Casimir bounds for Cu₁₂ as a tube of 3 stacked squares

All 12 sites are Cu²⁺ (s = 1/2). H = Σ J Sᵢ·Sⱼ over 20 bonds (model values, cm⁻¹):
J = 40 on 1–4, 2–3, 5–6, 5–8, 6–7, 7–8, 9–10, 11–12
J = 30 on 1–5, 2–6, 3–7, 4–8, 5–9, 6–10, 7–11, 8–12
J = −20 on 1–2, 3–4, 9–12, 10–11
Bound E₀, the lowest of its 4096 energies, by splitting H into solvable pieces.

Bounds are rounded outwards (lower ones down, upper ones up). Gaps, the slack and its shares come from the printed numbers.

If H is a sum of pieces, E₀ is at least the sum of their lowest eigenvalues. S(A) sums the spins on the sites A, so S(A)² = Σ s(s+1) + 2Σ Sᵢ·Sⱼ. Two such spins of sizes a and b, coupled to c (written a ⊗ b → c), have S(A)·S(B) = [c(c+1) − a(a+1) − b(b+1)]/2. Images are under the 8 symmetries generated by (1 2)(3 4)(5 6)(7 8)(9 10)(11 12), (1 3)(2 4)(5 7)(6 8)(9 11)(10 12) and (1 9)(2 12)(3 11)(4 10)(6 8).

Minimizing each bond, E₀ ≥ −4×20×(1/2)×(1/2) − 8×40×(1/2)×(1/2 + 1) − 8×30×(1/2)×(1/2 + 1) = −440. That would need S₅·S(1,6,8,9) = −4×0.75 = −3, below its minimum −1.5.

A star is a site with some of its neighbours. A linear program shares the couplings among stars:
  10 S₅·S(1,6,8) ≥ −10×(1/2)×(3/2 + 1) = −12.5 [8 images]
  20 S₁·S(4,5) ≥ −20×(1/2)×(1 + 1) = −20 [8 images]
  −20 S₁·S₂ ≥ −20×(1/2)×(1/2) = −5; likewise S₃·S₄, S₉·S₁₂ and S₁₀·S₁₁
Pairs in several pieces get their full J: 2×20 = 40 on 1–4; 20 + 10 = 30 on 1–5; 4×10 = 40 on 5–6 (and pairs equivalent by symmetry). So E₀ ≥ −8×12.5 − 8×20 − 4×5 = −280. Bicliques such as S(1,3)·S(2,4) gain nothing.

S(A)², S(B)² and S(A)·S(B) commute, so mixed pieces are solvable too, bonded or not:
  −1.2 S(1,4,5)·S(2,3,7) + 0.4 S(1,4,5)² + 0.4 S(2,3,7)² is least at 3/2 ⊗ 3/2 → 3: −1.2×2.25 + 0.4×3.75 + 0.4×3.75 = 0.3 [4 images]
  −3.2 S₁·S(2,6,7,8) + 0.5 S(2,6,7,8)² is least at 1/2 ⊗ 1 → 3/2: −3.2×0.5 + 0.5×2 = −0.6 [8 images]
  18 S₅·S(1,6,8,9) + 2.2 S(1,6,8,9)² is least at 1/2 ⊗ 2 → 3/2: 18×(−1.5) + 2.2×6 = −13.8 [4 images]
  10.2 S₁·S(3,4,5) + 1.7 S(3,4,5)² is least at 1/2 ⊗ 3/2 → 1: 10.2×(−1.25) + 1.7×3.75 = −6.375 [8 images]
  −18 S(1,4)·S(2,3) + 4.5 S(1,4)² + 4.5 S(2,3)² is least at 1 ⊗ 1 → 2: −18×1 + 4.5×2 + 4.5×2 = 0 [2 images]
  9 S₁·S₄ ≥ −9×(1/2)×(1/2 + 1) = −6.75; likewise S₂·S₃, S₉·S₁₀ and S₁₁·S₁₂
  −6.4 S₁·S₈ ≥ −6.4×(1/2)×(1/2) = −1.6; likewise S₂·S₇, S₃·S₆, S₄·S₅, S₅·S₁₀, S₆·S₉, S₇·S₁₂ and S₈·S₁₁
  −4.4 S₁·S₉ ≥ −4.4×(1/2)×(1/2) = −1.1; likewise S₂·S₁₀, S₃·S₁₁ and S₄·S₁₂
  −10.4 S₅·S₇ ≥ −10.4×(1/2)×(1/2) = −2.6; likewise S₆·S₈
Pairs in several pieces get their full J: 2×3.4 − 2×1.2 − 2×3.2 − 18 = −20 on 1–2; 2×10.2 − 2×1.2 − 18 = 0 on 1–3; 2×10.2 + 2×9 + 2×0.8 = 40 on 1–4; 18 + 10.2 + 1 + 0.8 = 30 on 1–5; 4.4 − 1.2 − 3.2 = 0 on 1–6; 3.4 + 1 − 1.2 − 3.2 = 0 on 1–7; 4.4 + 3.4 + 1 + 0.8 − 3.2 − 6.4 = 0 on 1–8; 4.4 − 4.4 = 0 on 1–9; 2×18 + 4×1 = 40 on 5–6; 2×4.4 + 4×1 − 2×1.2 − 10.4 = 0 on 5–7 (and pairs equivalent by symmetry). Subtract the squares' s(s+1) terms, 137.6×0.75 = 103.2. So E₀ ≥ 4×0.3 − 8×0.6 − 4×13.8 − 8×6.375 − 4×6.75 − 8×1.6 − 4×1.1 − 2×2.6 − 103.2 = −262.4.

Any state's mean energy bounds E₀ from above. A collinear state with 2, 4, 5, 7, 10, 12 down frustrates 1–2, 3–4, 9–12, 10–11 and gives −8×10 − 8×7.5 + 4×5 = −120. In a coupled state Sᵢ acts as gᵢS(A) (projection theorem), with g = 1 at first. Joining A to B adds the energy K times the product S(A)·S(B), where K = Σ J gᵢgⱼ over the bonds between them:
  Align S(3,6) to 1: g = 1/2.
  Align S(5,7) to 1: g = 1/2.
  Align S(8,11) to 1: g = 1/2.
  S₉ with S₁₀, 1/2 ⊗ 1/2 → 0: product (0 − 0.75 − 0.75)/2 = −0.75, K = 40, energy −30.
  S(8,11) with S₁₂, 1 ⊗ 1/2 → 1/2: product (0.75 − 2 − 0.75)/2 = −1, K = 30×(1/2) + 40×(1/2) = 35, energy −35; g scales by (2 − 1)/0.75 = 4/3 and −1/3.
  S₁ with S₄, 1/2 ⊗ 1/2 → 0: product (0 − 0.75 − 0.75)/2 = −0.75, K = 40, energy −30.
  S(5,7) with S(8,11,12), 1 ⊗ 1/2 → 1/2: product (0.75 − 2 − 0.75)/2 = −1, K = 2×40×(1/2)×(2/3) + 30×(1/2)×(2/3) = 110/3, energy −110/3; g scales by (2 − 1)/0.75 = 4/3 and −1/3.
  S₂ with S(5,7,8,11,12), 1/2 ⊗ 1/2 → 1: product (2 − 0.75 − 0.75)/2 = 0.25, K = 0, energy 0; g scales by 1/2 and 1/2.
  S(2,5,7,8,11,12) with S(3,6), 1 ⊗ 1 → 0: product (0 − 2 − 2)/2 = −2, K = 40×(1/2)×(1/2) + 30×(1/2)×(1/2) + 2×40×(1/3)×(1/2) + 30×(1/3)×(1/2) = 215/6, energy −215/3.
So E₀ ≤ −2×30 − 35 − 110/3 − 215/3 = −610/3, with S = 0.

method | certified E₀ | relative gap to −231.07
20 bonds | ≥ −440.00 | 90%
+ 76 stars | ≥ −280.00 | 21%
+ 11 bicliques | ≥ −280.00 | 21%
44 pieces as above | ≥ −262.40 | 14%
best mixed pieces found on pairs, ≤ 6 connected sites, stars or bicliques (0.1 s) | ≥ −258.57 | 12%
SDP, ⟨O†O⟩ ≥ 0 for O linear in the spins (12 moments, <0.1 s) | ≥ −380.54 | 65%
SDP, O quadratic (224 moments, 0.3 s) | ≥ −232.63 | 0.68%
collinear | ≤ −120.00 | 48%
coupled | ≤ −203.33 | 12%
diagonalization (blocks ≤ 297, <0.1 s) | −231.08 to −231.07 | 0

Uncertified ⟨Sᵢ·Sⱼ⟩, averaged over images, in the ground state (coupled state in brackets): 0.054 (0.000) on 1–2, −0.665 (−0.625) on 1–4, −0.227 (−0.208) on 1–5, −0.412 (−0.333) on 5–6. The last split's slack, −231.07 + 262.4 = 31.33, divides among its pieces by how far their means in that state (from unrounded correlations) exceed their minima:
piece | mean | minimum | share with images
10.2 S₁·S(3,4,5) + 1.7 S(3,4,5)² | −5.50 | −6.375 | 22%
−3.2 S₁·S(2,6,7,8) + 0.5 S(2,6,7,8)² | 0.06 | −0.6 | 17%
−6.4 S₁·S₈ | −1.04 | −1.6 | 14%
−18 S(1,4)·S(2,3) + 4.5 S(1,4)² + 4.5 S(2,3)² | 1.83 | 0 | 12%
18 S₅·S(1,6,8,9) + 2.2 S(1,6,8,9)² | −12.94 | −13.8 | 11%
−4.4 S₁·S₉ | −0.26 | −1.1 | 11%
9 S₁·S₄ | −5.99 | −6.75 | 10%
−10.4 S₅·S₇ | −2.25 | −2.6 | 2%
−1.2 S(1,4,5)·S(2,3,7) + 0.4 S(1,4,5)² + 0.4 S(2,3,7)² | 0.41 | 0.3 | 1%

Diagonalization finds S = 0 for the ground state. It puts other total spins, led by 1, above −203.90, so at least 27.17 cm⁻¹ higher.